Raising a lower bound with cutting planes, one fixed square at a time: the π electrons of the cyclopropyl radical with its C1–C2 bond stretched to 2.30 Å

The cyclopropyl radical (C₃H₅, SMILES C1C[CH]1, with its heavy atoms numbered from the left), with its C1–C2 bond stretched from 1.52 to 2.30 Å. Bond lengths in Å: C2–C3, C1–C3 1.35. We keep 3 electrons in 3 localized ROHF/cc-pVDZ orbitals of the doublet, and freeze the other 20. Filled in the mean field: 1 = π(C1–C2–C3). Half filled: 2 = p(C1) + p(C2) − p(C3). Empty: 3 = π*(C1–C2).

Let a_p and b_p remove an up and a down electron from orbital p, and E_pq = a_p†a_q + b_p†b_q. Then H = Σ h_pq E_pq + ½ Σ (pq|rs) (E_pq E_rs − δ_qr E_ps) is defined by these rounded integrals, with h_pq = h_qp and (pq|rs) = (qp|rs) = (rs|pq). Any others are set to zero. That can drop small repulsion integrals, apart from their mean field, which we add to h. With that and the rounding, this H is only a model of the active space. Energies are in millihartree.
h11 = −1121, h22 = −736, h33 = −869, h12 = 102
(11|11) = 394, (11|22) = 365, (11|33) = 366, (22|22) = 361, (22|33) = 330, (33|33) = 424
(12|12) = 76, (13|13) = 105, (23|23) = 67
(11|12) = −46, (22|12) = −56, (33|12) = 28
(13|23) = 79

E₀ is the lowest energy of this finite-basis H for 3 electrons with total spin 1/2. ⟨H⟩ is linear in the moments γ_pq = ⟨E_pq⟩ and Γ(pq|rs) = ⟨E_pq E_rs⟩ − δ_qr γ_ps, the spin-free one- and two-electron reduced density matrices (RDMs). As H is real, we can take the state to be real, with γ_pq = γ_qp and Γ(pq|rs) = Γ(rs|pq) = Γ(qp|sr). Minimizing ⟨H⟩ over all values of the moments that meet a chosen set of necessary conditions is a semidefinite program, and gives a lower bound (the variational 2-RDM method, or bootstrap).

Our operators are the excitations E_pq, the triplet excitations M_pq = √6 b_p†a_q, the singlet pairs S_pq = b_q a_p + b_p a_q, the triplet pairs T_pq = √6 a_q a_p, the hole pairs S† and T†, and c_p = √2 a_p and c†. The square roots only clear fractions. Averaging a state over all directions of its spin leaves γ and Γ unchanged, so we always do so, for trial states too. Then γ and Γ determine the averages of our operators' products. Normal ordering gives
⟨E_pq†E_rs⟩ = δ_pr γ_qs + Γ(qp|rs)
⟨M_pq†M_rs⟩ = 3δ_pr γ_qs − Γ(qp|rs) − 2Γ(qs|rp)
⟨S_pq†S_rs⟩ = Γ(pr|qs) + Γ(ps|qr)
For holes, add 2δ_pq w_rs + 2δ_rs w_pq − δ_ps w_rq − δ_rq w_ps to each Γ(pq|rs), where w = δ − γ.

The N-representability conditions that we impose are:
- Sum rules, two for the number of electrons and one for the total spin: R = Σ γ_pp − 3, R_pq = Σ_r Γ(pq|rr) − 2γ_pq and V = Σ Γ(pq|qp) are zero.
- Box bounds: 0 ≤ γ_pp ≤ 2, 0 ≤ Γ(pp|qq) ≤ 4, and any other γ is within ±1 and Γ within ±2.
- ⟨A†A⟩ ≥ 0 for each single operator A above.
- The square O†O has ⟨O†O⟩ ≥ 0 for every real combination O of the operators in a chosen basis, so that their moment matrix ⟨A†B⟩ is positive semidefinite. It has a block for each type of operator, and the constant 1 counts as type E. Complete blocks give the P (S, T), Q (S†, T†) and G (E, M) conditions.

This H is small enough to diagonalize, so we do that first. To make a trial state, we take the main kets of the exact lowest state, and optimize and round their amplitudes. This trial state, which we don't normalize, gives an upper bound. In its kets, pq creates the singlet pair a_p†b_q† + a_q†b_p†, pp creates a_p†b_p†, and a lone p creates a_p†.
ψ = 50|11 3⟩ + 10|23 1⟩ − 6|22 3⟩
Its energy is U ≈ −2131.327, and its correlation energy, counted from the determinant of its most occupied natural orbitals, is 33. The orbitals hold 1.90, 0.10 and 1.00 electrons. By the gap we mean U minus the lower bound, and by a gain or loss a rise or fall of the lower bound. We also solve with complete blocks beforehand, and use that bound and E₀ to judge our progress and decide when to stop.

We start with these operators in the basis:
Complete blocks: M, T
The bound is then −2238.2.

Instead of enlarging the basis, we now add cutting planes: single conditions ⟨O†O⟩ ≥ 0, in which O has up to 3 terms with fixed coefficients. The most violated cut on a few operators is the lowest eigenvector of their moment matrix at the minimizer. We also try 1 − θ times that matrix plus θ times the trial state's, which favours an O that nearly annihilates ψ. The eigenvectors are scaled and rounded to integers.

If the square averages to −v at the minimizer and to s in ψ, then moving the minimizer a fraction v/(v + s) of the way to ψ satisfies the cut. So its gain has the ceiling gap × v/(v + s). At each step we search all the operators, in the basis or not, for small sets that give a violated cut, and shortlist up to ten by cheap estimates that use ψ. We make their cuts for θ = 0, 0.5, 0.8 and 0.95, and discard any that the minimizer satisfies. We try the rest by solving again, and keep the best. Those that we show or work through are picked afterwards: the winner, and a random sample that favours cuts from the same set. Choices are made before rounding, and ties or very near ties are broken arbitrarily. Gains, losses and computed bounds follow from the rounded gaps, so a very small gain or loss shows as zero. Moments, matrix entries, weights and other diagnostics are each rounded from unrounded values, so they can disagree in the last digits, or show as zero when small. Numbers are computed in floating point unless they are called proved. Proved bounds are rounded outwards, and the windows between them come from the printed numbers, as do percentages. By the minimizer we mean the optimal moments, taken near their analytic centre if they aren't unique.

Steps 1 to 8, showing only what we keep:
step | gap | θ | O | ⟨O†O⟩ | in ψ | ceiling | gain
1 | 106.9 | 0 | E13 + E31 + E32 | −2.6 | 0.38 | 93 | 54.2
2 | 52.7 | 0.8 | 5 S22 + 5 S33 + S11 | −36 | 0.6 | 52 | 22.7
3 | 30.0 | 0 | 3 S13† + S23† | −0.87 | 0.15 | 25.6 | 4.3
4 | 25.65 | 0 | 2 E32 + E13 + E31 | −0.71 | 0.088 | 22.8 | 4.21
5 | 21.44 | 0.8 | 6 S11† + 4 S33† + S22† | −18 | 0.3 | 21.1 | 7.39
6 | 14.05 | 0.8 | 8 S12† + 2 S33† − S22† | −7.7 | 0.15 | 13.8 | 5.05
7 | 9.00 | 0 | 3 S23 + S13 | −0.70 | 0.060 | 8.3 | 3.21
8 | 5.79 | 0 | 5 S13† + S23† | −0.70 | 0.037 | 5.5 | 2.23

The dual solution is a certificate: it writes ⟨H⟩ as the bound plus nonnegative terms, such as weighted squares. A term's slack is its value in ψ, so the slacks add up to the gap and show where the bound, or ψ, falls short. In a tight certificate, an operator's square can therefore have a large weight only if the operator nearly annihilates ψ. A certificate's split into squares isn't unique, so squares that we quote in different places can come from different splits.

Step 9. The gap is 3.56. We try 13 cuts, and show 6.
Slack in each block or other part of the certificate, leaving out any that rounds to zero: single operators 0.66, cuts 2.19, M 0.71.
Terms with most slack, taking at most one from each block: the square of S23 + 0.33 S13 with weight 94 has 0.6; the square of M12 − 0.19 M33 − 0.13 M21 − 0.13 M22 + … with weight 50 has 0.5; the square of S22 + S33 + 0.2 S11 with weight 18 has 0.42.
The minimizer has Γ(22|22) = 0.004 (0.026 in ψ) and Γ(12|12) = −0.27 (−0.22 in ψ; coefficient 76 in ⟨H⟩, counting every term with this moment). For A = S22 and B = S11,
⟨A†A⟩ = 2Γ(22|22) = 0.0076
⟨A†B⟩ = 2Γ(12|12) = −0.55, ⟨B†B⟩ = 2Γ(11|11) = 3.77
In ψ, these entries are 0.05263; −0.4386, 3.655.
θ | O | ⟨O†O⟩ | in ψ | ceiling | gain
0 | 6A + B | −2.6 | 0.29 | 3.2 | 0.45
0.5 | 7A + B | −3.6 | 0.09 | 3.5 | 0.46
0.8 | 8A + B | −4.5 | 0.01 | 3.6 | 0.44
0 | 3 E32 + E31 | −0.25 | 0.060 | 2.87 | 0.40
0.8 | 8 S22 − 3 S33 + S11 | −6.2 | 0.01 | 3.6 | 0.42
0.8 | 15 S33† + 8 S11† + S22† | −7.5 | 0.01 | 3.6 | 0.44
We keep the square of 7 S22 + S11. To see why S22 and S11 go together, note that S22|22 3⟩ = S11|11 3⟩. These kets have amplitudes −6 and 50 in ψ, so they cancel in S22 + 0.12 S11. Its square averages to 0 in ψ, against 0.053 for S22 alone.

Step 10. The gap is 3.10. We try 15 cuts, and show 5.
The minimizer has Γ(13|32) = −0.28 (−0.23 in ψ; coefficient 158 in ⟨H⟩). For A = E13, B = E23 and C = E32,
⟨A†A⟩ = γ33 + Γ(13|31) = 0.0701
⟨A†B⟩ = Γ(13|32) = −0.2784, ⟨B†B⟩ = γ33 + Γ(23|32) = 1.029
⟨A†C⟩ = Γ(13|23) = −0.018, ⟨B†C⟩ = Γ(23|23) = 0.00, ⟨C†C⟩ = γ22 + Γ(23|32) = 0.12
In ψ, these entries are 0.0497; −0.2266, 1.060; 0, 0, 0.16.
θ | O | ⟨O†O⟩ | in ψ | ceiling | gain
0 | 7A + 2B + C | −0.38 | 0.49 | 1.35 | 0.20
0.5 | 12A + 3B + C | −1.0 | 0.54 | 2.01 | 0.26
0.8 | 9A + 2B | −0.23 | 0.11 | 2.10 | 0.07
0.95 | 14 S33 + S12 | −1.0 | 0.04 | 3.0 | 0.09
0.8 | 9 S13† + 2 S23† | −0.21 | 0.11 | 2.03 | 0.33
We keep the square of 9 S13† + 2 S23†. Note that S13†|23 1⟩ = −S23†|11 3⟩. These kets have amplitudes 10 and 50 in ψ, so they cancel in S13† + 0.2 S23†. Its square averages to 0.0015 in ψ, against 0.050 for S13† alone.

Step 11. The gap is 2.770. We try 16 cuts, and show 8.
The minimizer has Γ(13|23) = −0.017 (0.000 in ψ; coefficient 158 in ⟨H⟩) and Γ(11|22) = 0.046 (0.073 in ψ). For A = S12 and B = S33,
⟨A†A⟩ = Γ(11|22) + Γ(12|21) = 0
⟨A†B⟩ = 2Γ(13|23) = −0.034, ⟨B†B⟩ = 2Γ(33|33) = 0
In ψ, these entries are 0.037; 0, 0.
θ | O | ⟨O†O⟩ | in ψ | ceiling | gain
0 | A + B | −0.068 | 0.037 | 1.79 | 0.147
0.5 | 2B + A | −0.14 | 0.037 | 2.19 | 0.147
0.8 | 4B + A | −0.27 | 0.037 | 2.44 | 0.147
0.95 | 15B + A | −1.0 | 0.04 | 2.66 | 0.084
0.95 | 9 E13 + 2 E23 | −0.071 | 0.11 | 1.09 | 0.010
0 | 18 S12 + S11 | −2.5 | 2.3 | 1.44 | 0.103
0 | 19 S12† − S22† | −2.6 | 3.0 | 1.29 | 0.089
0 | S12† + S33† | −0.068 | 0.037 | 1.79 | 0.147
We keep the square of S12 + S33. Since S12 takes an electron from the nearly empty orbital 2, it nearly annihilates ψ, and its square averages to only 0.037 there.

Step 12. The gap is 2.623. We try 16 cuts, and show 5.
Terms with most slack: the square of S23 + 0.33 S13 with weight 108 has 0.7; the square of S22 + S33 + 0.2 S11 with weight 18 has 0.41.
The minimizer has γ22 = 0.083 (0.099 in ψ) and Γ(12|21) = −0.049 (−0.037 in ψ; coefficient 76 in ⟨H⟩). For A = E12, B = E21 and C = E33,
⟨A†A⟩ = γ22 + Γ(12|21) = 0.0338
⟨A†B⟩ = Γ(12|12) = −0.257, ⟨B†B⟩ = γ11 + Γ(12|21) = 1.87
⟨A†C⟩ = Γ(12|33) = −0.101, ⟨B†C⟩ = Γ(12|33) = −0.10, ⟨C†C⟩ = γ33 + Γ(33|33) = 1
In ψ, these entries are 0.0629; −0.2193, 1.86; −0.161, −0.16, 1.
θ | O | ⟨O†O⟩ | in ψ | ceiling | gain
0 | 7A + B + C | −0.69 | 0.30 | 1.83 | 0.139
0.8 | 22A + 4C + 3B | −4.9 | 2.1 | 1.84 | 0.107
0.95 | 16A + 3C + 2B | −2.2 | 1.1 | 1.75 | 0.085
0 | 13 S12 + S11 | −2.5 | 0.33 | 2.32 | 0.203
0.95 | 10 S12† − S22† | −1.0 | 0 | 2.62 | 0.185
We keep the square of 13 S12 + S11. Note that S12|23 1⟩ = −0.5 S11|11 3⟩. These kets have amplitudes 10 and 50 in ψ, so they cancel in S12 + 0.1 S11. Its square averages to 0 in ψ, against 0.037 for S12 alone.

Step 13. The gap is 2.420. We try 13 cuts, and show 6.
Slack by part: cuts 2.10, M 0.32.
The minimizer has Γ(23|23) = −0.004 (0.000 in ψ; coefficient 67 in ⟨H⟩) and Γ(12|12) = −0.245 (−0.219 in ψ; coefficient 76 in ⟨H⟩). For A = S22, B = S33 and C = S11,
⟨A†A⟩ = 2Γ(22|22) = 0.065
⟨A†B⟩ = 2Γ(23|23) = −0.0078, ⟨B†B⟩ = 2Γ(33|33) = 0
⟨A†C⟩ = 2Γ(12|12) = −0.491, ⟨B†C⟩ = 2Γ(13|13) = −0.002, ⟨C†C⟩ = 2Γ(11|11) = 3.69
In ψ, these entries are 0.052632; 0, 0; −0.4386, 0, 3.655.
θ | O | ⟨O†O⟩ | in ψ | ceiling | gain
0 | 7A + 7B + C | −0.79 | 0.094 | 2.16 | 0.213
0.5 | 8A + 8B + C | −1.0 | 0.01 | 2.40 | 0.169
0.95 | 17A + 17B + 2C | −4.5 | 0.01 | 2.41 | 0.136
0.5 | 10 S12 + 10 S33 + S11 | −2.5 | 0 | 2.42 | 0.161
0.95 | 40 S33 + S12 | −1.0 | 0.04 | 2.33 | 0.011
0.5 | 10 S12† + 10 S33† − S22† | −2.3 | 0 | 2.42 | 0.164
We keep the square of 7 S22 + 7 S33 + S11. Since S22 takes an electron from the nearly empty orbital 2, it nearly annihilates ψ, and its square averages to only 0.053 there.

Step 14. The gap is 2.207. We try 14 cuts, and show 8.
The minimizer has Γ(13|23) = −0.006 (0.000 in ψ; coefficient 158 in ⟨H⟩). For A = S33† and B = S12†,
⟨A†A⟩ = 4 − 4γ33 + 2Γ(33|33) = 0
⟨A†B⟩ = 2Γ(13|23) = −0.01249, ⟨B†B⟩ = 2 − γ11 − γ22 + Γ(11|22) + Γ(12|21) = 0.025
In ψ, these entries are 0; 0, 0.037.
θ | O | ⟨O†O⟩ | in ψ | ceiling | gain
0 | 2A + B | −0.025 | 0.037 | 0.89 | 0.077
0.5 | 4A + B | −0.075 | 0.037 | 1.48 | 0.076
0.8 | 10A + B | −0.22 | 0.037 | 1.89 | 0.037
0.95 | 40A + B | −1.0 | 0.04 | 2.12 | 0.010
0 | 10 S12 + 10 S33 + S11 | −2.4 | 0 | 2.21 | 0.178
0 | 2 S12 + 2 S33 − S22 | −0.083 | 0.023 | 1.73 | 0.143
0.8 | 10 S33 + S12 | −0.22 | 0.037 | 1.89 | 0.045
0 | 10 S12† + 10 S33† − S22† | −2.4 | 0 | 2.21 | 0.202
We keep the square of 10 S12† + 10 S33† − S22†. Note that S12†|23 1⟩ = 0.5 S22†|11 3⟩. These kets have amplitudes 10 and 50 in ψ, so they cancel in S12† − 0.1 S22†. Its square averages to 0 in ψ, against 0.037 for S12† alone.

Step 15. The gap is 2.005. We try 9 cuts, and show 5.
The minimizer has Γ(11|22) = 0.067 (0.073 in ψ). For A = S12 and B = S11,
⟨A†A⟩ = Γ(11|22) + Γ(12|21) = 0.0338
⟨A†B⟩ = 2Γ(11|12) = −0.360, ⟨B†B⟩ = 2Γ(11|11) = 3.65
In ψ, these entries are 0.0365; −0.365, 3.65.
θ | O | ⟨O†O⟩ | in ψ | ceiling | gain
0 | 10A + B | −0.17 | 0 | 2.01 | 0.031
0.8 | 30 E12 + 4 E21 + 3 E11 | −0.77 | 1.1 | 0.83 | 0.004
0 | 5 S23 + 2 S13 | −0.14 | 0.037 | 1.59 | 0.161
0.95 | 5 S12† − 4 S11† − S22† | −0.37 | 0.001 | 2.00 | 0.012
0.95 | 10 S12† − S22† | −0.30 | 0 | 2.01 | 0.102
We keep the square of 5 S23 + 2 S13. Note that S23|23 1⟩ = −2 S13|11 3⟩. These kets have amplitudes 10 and 50 in ψ, so they cancel in S23 + 0.4 S13. Its square averages to 0.0015 in ψ, against 0.16 for S23 alone.

Step 16. The gap is 1.844. We try 15 cuts, and show 8.
Terms with most slack: the square of M12 − 0.17 M33 − 0.16 M22 − 0.15 M21 + … with weight 42 has 0.51; the square of S23 + 0.33 S13 with weight 66 has 0.44.
The minimizer has Γ(12|12) = −0.27 (−0.22 in ψ; coefficient 76 in ⟨H⟩) and γ22 = 0.094 (0.099 in ψ). For A = E12, B = E21 and C = E11,
⟨A†A⟩ = γ22 + Γ(12|21) = 0.05903
⟨A†B⟩ = Γ(12|12) = −0.2705, ⟨B†B⟩ = γ11 + Γ(12|21) = 1.875
⟨A†C⟩ = γ12 + Γ(11|12) = −0.279, ⟨B†C⟩ = Γ(11|12) = −0.149, ⟨C†C⟩ = γ11 + Γ(11|11) = 3.77
In ψ, these entries are 0.06287; −0.2193, 1.864; −0.3436, −0.183, 3.73.
θ | O | ⟨O†O⟩ | in ψ | ceiling | gain
0 | 13A + 2B + C | −0.67 | 0.74 | 0.88 | 0.093
0.5 | 22A + 3B + 2C | −1.5 | 0.74 | 1.23 | 0.073
0.8 | 31A + 4B + 3C | −1.9 | 1.1 | 1.17 | 0.028
0.95 | 30A + 4B + 3C | −1.7 | 1.1 | 1.12 | 0.028
0.5 | 3 S12 + 3 S33 − 2 S22 | −0.12 | 0.013 | 1.66 | 0.123
0 | 11 S23 + 4 S13 | −0.13 | 0.39 | 0.46 | 0.101
0.5 | 5 S12† − 4 S11† − S22† | −0.50 | 0.001 | 1.84 | 0.042
0.8 | 10 S12† + 3 S33† − S22† | −0.56 | 0 | 1.84 | 0.340
We keep the square of 10 S12† + 3 S33† − S22†.

With 16 cuts, the bound is −2132.831 and the gap is 1.504. We stop here to keep the program small. These are the cuts' weights in the final certificate, and what each is now worth:
step | gain when added | weight now | loss if removed now
1 | 54.2 | 0 | 0.000
2 | 22.7 | 0 | 0.000
3 | 4.3 | 0 | 0.000
4 | 4.21 | 0 | 0.000
5 | 7.39 | 1.0 | 13.94
6 | 5.05 | 0.56 | 0.232
7 | 3.21 | 2.5 | 0.038
8 | 2.23 | 5.2 | 0.303
9 | 0.46 | 0.22 | 0.633
10 | 0.33 | 0 | 0.000
11 | 0.147 | 0 | 0.000
12 | 0.203 | 0.13 | 0.388
13 | 0.213 | 0.35 | 0.285
14 | 0.202 | 0 | 0.000
15 | 0.161 | 3.4 | 0.427
16 | 0.340 | 1.0 | 0.340
Putting the cuts' terms into the basis instead (15 more operators), so that the solver can choose the coefficients, leaves a gap of 1.199.

For comparison, we can always take the most violated cut that we find, with θ = 0. To offset the factors √6, we divide the violations in blocks M, T and T† by 3 before comparing them. That gives these cuts and gaps: 2 S11† + 2 S33† + S22† → 68.1; 3 S33 + 2 S22 → 60.7; 2 E13 + E23 + E32 → 38.6; 6 S33† + 5 S11† + S22† → 36.0; 4 S22 + 3 S33 + S11 → 30.0; 3 S23 + 2 S13 → 20.81; 4 S13† + S23† → 14.59; 3 S23 + S13 → 12.21; 2 S12† + S11† + S33† → 10.98; S12 − S22 → 7.68. After as many cuts, the search above had 2.770.

Completing every block, which gives all of P, Q and G, would leave a gap of 1.199. Adding the T1 and T2 conditions as well, ⟨O†O + OO†⟩ ≥ 0 for every cubic O, would leave 0.035.

For a proof in whole numbers, we take the conditions that we chose, and leave out operators or split blocks wherever that loses little. We then search for whole numbers near their sum-of-squares certificate for 1000⟨H⟩, by lattice reduction and simulated annealing, having found nothing good enough for 10⟨H⟩, 20⟨H⟩, 40⟨H⟩, 100⟨H⟩ or 400⟨H⟩. Each Gram matrix Z below is given by its lower triangle. It is positive semidefinite, since in Gaussian elimination every pivot is positive, and so Σ Z_AB ⟨A†B⟩ ≥ 0.

M12: 42279
M22: −7182 1678
M33: −6244 1075 923
M21: −6044 1072 894 869
M11: 1448 −466 −226 −222 522
Pivots: 42279, 458, 0.40, 0.50, 216

Single squares, with |O|² = O†O: 345|7 S22 + 7 S33 + S11|² + 4276|5 S23 + 2 S13|² + 223|7 S22 + S11|² + 128|13 S12 + S11|² + 13484|S33†|² + 993|6 S11† + 4 S33† + S22†|² + 440|8 S12† + 2 S33† − S22†|² + 1082|10 S12† + 3 S33† − S22†|² + 5108|5 S13† + S23†|²
Sum rules: −426057 R + 146032 R11 − 91300 R12 + 145185 R22 + 74712 R33 − 20354 V
Subtract the averages of all these from 1000⟨H⟩. For example, these coefficients of 1000⟨H⟩ split as follows:
γ12: 204000 = 15120 (M) + 6280 (single squares) + 182600 (sum rules)
Γ(11|12): −92000 = −7356 (M) + 6656 (single squares) − 91300 (sum rules)
Γ(12|12): 76000 = 36264 (M) + 39736 (single squares)
Γ(12|21): 76000 = −41284 (M) + 157992 (single squares) − 40708 (sum rules)
Γ(12|33): 56000 = 10700 (M) + 136600 (single squares) − 91300 (sum rules)
Γ(13|31): 105000 = 904 (M) + 144804 (single squares) − 40708 (sum rules)
Γ(13|32): 158000 = 21400 (M) + 136600 (single squares)
Γ(23|32): 67000 = −4300 (M) + 112008 (single squares) − 40708 (sum rules)
The remainder is −2133039 + 84γ22 + 1155Γ(11|22) + 12Γ(13|13) + 9Γ(22|22) + 245Γ(22|33) − 4Γ(23|23) + 44861Γ(33|33), which by the box bounds is at least −2133071.
So E₀ ≥ −2133071/1000. The computed bound was −2132.831, so this shorter proof gives up 0.240.

With the trial state, we have proved −2133.071 ≤ E₀ ≤ −2131.327, a window of 1.744, or 5.3% of ψ's correlation energy. Our earlier diagonalization gave E₀ ≈ −2131.363, so the lower bound is off by 1.708 and the upper by 0.036.